Does a stack of four dielectric layers reflect at every angle up to 90°?

An infinite stack of period 1 has thicknesses d = 0.5, 0.1, 0.1 and 0.3 and permittivities ε = 16, 8, 2 and 4. Let ν be the period over the vacuum wavelength, and λ = (2πν)². Light that has angle θ in vacuum obeys −(p u′)′ = λ w u, with p = 1 and w = ε − sin²θ for TE waves, or p = 1/ε and w = 1 − sin²θ/ε for TM waves. The first gap runs from ν₁ to ν₂. Is any frequency in it for both polarizations and all θ ≤ 90°?

Bounds are rounded outwards (lower ones down, upper ones up). Percentages come from the printed numbers.

As θ grows w falls, so by min–max every edge rises, and only ν₂ at 0° and ν₁ at 90° matter. At 0° the two polarizations have the same bands, so start there with TE. The edges are the two lowest antiperiodic eigenvalues λⱼ = 1/xⱼ, and by Hadamard's theorem the period's transfer matrix has (2 + tr T)/4 = Π(1 − λxⱼ). A layer with r = d/p, m = wd and φ² = λrm multiplies (u, pu′) by [[cos φ, r sin φ/φ], [−λm sin φ/φ, cos φ]]. The running product T is a power series with exact rational coefficients, shown here cut short and rounded:

through layer | r | m | T₁₁ | T₁₂ | T₂₁ | T₂₂
1 | 0.5 | 8 | 1 − 2λ + 0.66667λ² | 0.5 − 0.33333λ | −8λ + 5.3333λ² | 1 − 2λ + 0.66667λ²
2 | 0.1 | 0.8 | 1 − 2.84λ + 1.2909λ² | 0.6 − 0.55467λ | −8.8λ + 7.264λ² | 1 − 2.44λ + 1.0189λ²
3 | 0.1 | 0.2 | 1 − 3.73λ + 2.0487λ² | 0.7 − 0.805λ | −9λ + 7.9207λ² | 1 − 2.57λ + 1.1547λ²
4 | 0.3 | 1.2 | 1 − 6.61λ + 5.2637λ² | 1 − 1.72λ | −10.2λ + 14.089λ² | 1 − 3.59λ + 2.6391λ²

The full, unrounded product has
(2 + tr T)/4 ≈ 1 − 2.55 λ + 1.975692 λ² − 0.6044441 λ³ + 0.09889769 λ⁴ − 0.01006786 λ⁵ + …

The xⱼ are the Green's operator's eigenvalues, all positive, and Newton's identities give its traces sₙ = Σ xⱼⁿ:
s₁ = Σr Σm/4 = 1×10.2/4 = 2.55
s₂ ≈ 2.55 s₁ − 1.975692 × 2 ≈ 2.551116
s₃ ≈ 2.55 s₂ − 1.975692 s₁ + 0.6044441 × 3 ≈ 3.280664
s₄ ≈ 2.55 s₃ − 1.975692 s₂ + 0.6044441 s₁ − 0.09889769 × 4 ≈ 4.471215
s₅ ≈ 2.55 s₄ − 1.975692 s₃ + 0.6044441 s₂ − 0.09889769 s₁ + 0.01006786 × 5 ≈ 6.260174

Since x₁ ≤ s₁, ν₁ ≥ 0.0996 (Lyapunov, Krein). The ratio sₙ/sₙ₋₁ bounds x₁ from below, being a weighted mean of the xⱼ. Likewise the roots of (s₃ − xs₂)(s₅ − xs₄) = (s₄ − xs₃)² are Ritz values, and bound x₁ and x₂ from below. From these s₂ to s₅, x² − 2.02207x + 0.847681 ≈ 0, so x₁ ≥ 1.4287 and x₂ ≥ 0.593. Each leaves less of s₅ for the other: x₁⁵ + x₂⁵ ≤ s₅, with x₂ ≤ x₁, gives x₁ ≤ 1.4398 and x₂ ≤ 0.790. The exact traces confirm all four. Without rounding, in terms of ν = 1/(2π√x), and ending at other traces, against a true gap of about 0.06017 (uncertified, from the roots of 2 + tr T):

last trace | ν₁ | ν₂ | share of the gap proved
1 | ≥ 0.0996 | ≥ 0.140 | none
2 | [0.125, 0.160] | ≥ 0.149 | none
3 | [0.1305, 0.1404] | ≥ 0.155 | 24.3%
4 | [0.1319, 0.1355] | [0.162, 0.318] | 44.0%
5 | [0.13263, 0.13315] | [0.179, 0.207] | 76.2%
6 | [0.132782, 0.132823] | [0.1898, 0.1949] | 94.7%
7 | [0.1327947, 0.1327977] | [0.19245, 0.19324] | 99.1%
8 | [0.1327956, 0.1327959] | [0.19288, 0.19301] | 99.9%
9 | [0.1327957, 0.1327958] | [0.192954, 0.192973] | 99.98%

For TM at 90°:

through layer | r | m | T₁₁ | T₁₂ | T₂₁ | T₂₂
1 | 8 | 0.46875 | 1 − 1.875λ + 0.58594λ² | 8 − 5λ | −0.46875λ + 0.29297λ² | 1 − 1.875λ + 0.58594λ²
2 | 0.8 | 0.0875 | 1 − 2.285λ + 0.89052λ² | 8.8 − 6.7893λ | −0.55625λ + 0.47446λ² | 1 − 2.61λ + 1.0974λ²
3 | 0.2 | 0.05 | 1 − 2.4013λ + 0.99702λ² | 9 − 7.3557λ | −0.60625λ + 0.59157λ² | 1 − 3.055λ + 1.4507λ²
4 | 1.2 | 0.225 | 1 − 3.2638λ + 2.0669λ² | 10.2 − 12.291λ | −0.83125λ + 1.2238λ² | 1 − 5.215λ + 3.6123λ²

The full, unrounded product has
(2 + tr T)/4 ≈ 1 − 2.1196875 λ + 1.41979 λ² − 0.376920 λ³ + 0.0535289 λ⁴ − 0.00473032 λ⁵ + …

s₁ = Σr Σm/4 = 10.2×0.83125/4 = 2.1196875
s₂ ≈ 2.1196875 s₁ − 1.41979 × 2 ≈ 1.65350
s₃ ≈ 2.1196875 s₂ − 1.41979 s₁ + 0.376920 × 3 ≈ 1.62615
s₄ ≈ 2.1196875 s₃ − 1.41979 s₂ + 0.376920 s₁ − 0.0535289 × 4 ≈ 1.68414
s₅ ≈ 2.1196875 s₄ − 1.41979 s₃ + 0.376920 s₂ − 0.0535289 s₁ + 0.00473032 × 5 ≈ 1.79448

From these s₂ to s₅, x² − 1.6280x + 0.58254 ≈ 0, so x₁ ≥ 1.0969 and x₂ ≥ 0.531. Then x₁ ≤ 1.1188 and x₂ ≤ 0.730. The exact traces confirm all four. Without rounding, in terms of ν = 1/(2π√x), and ending at other traces, against a true gap of about 0.04913:

last trace | ν₁ | ν₂ | share of the gap proved
1 | ≥ 0.109 | ≥ 0.154 | none
2 | [0.140, 0.181] | ≥ 0.166 | none
3 | [0.146, 0.161] | ≥ 0.169 | 16.3%
4 | [0.1491, 0.1555] | [0.174, 0.368] | 37.7%
5 | [0.1504, 0.1520] | [0.186, 0.219] | 69.2%
6 | [0.15093, 0.15109] | [0.1968, 0.2025] | 93.0%
7 | [0.150985, 0.150998] | [0.19961, 0.20045] | 98.9%
8 | [0.1509893, 0.1509904] | [0.20004, 0.20017] | 99.8%
9 | [0.1509897, 0.1509898] | [0.200111, 0.200129] | 99.98%

So ν₁ at 90° lies in [0.1509897, 0.1509898] for TM, and nine traces likewise put it in [0.13770, 0.13771] for TE, against [0.192954, 0.192973] for ν₂ at 0°. Hence 0.1509898 < ν < 0.192954 is in the gap throughout, which is 70% of the gap proved at 0°.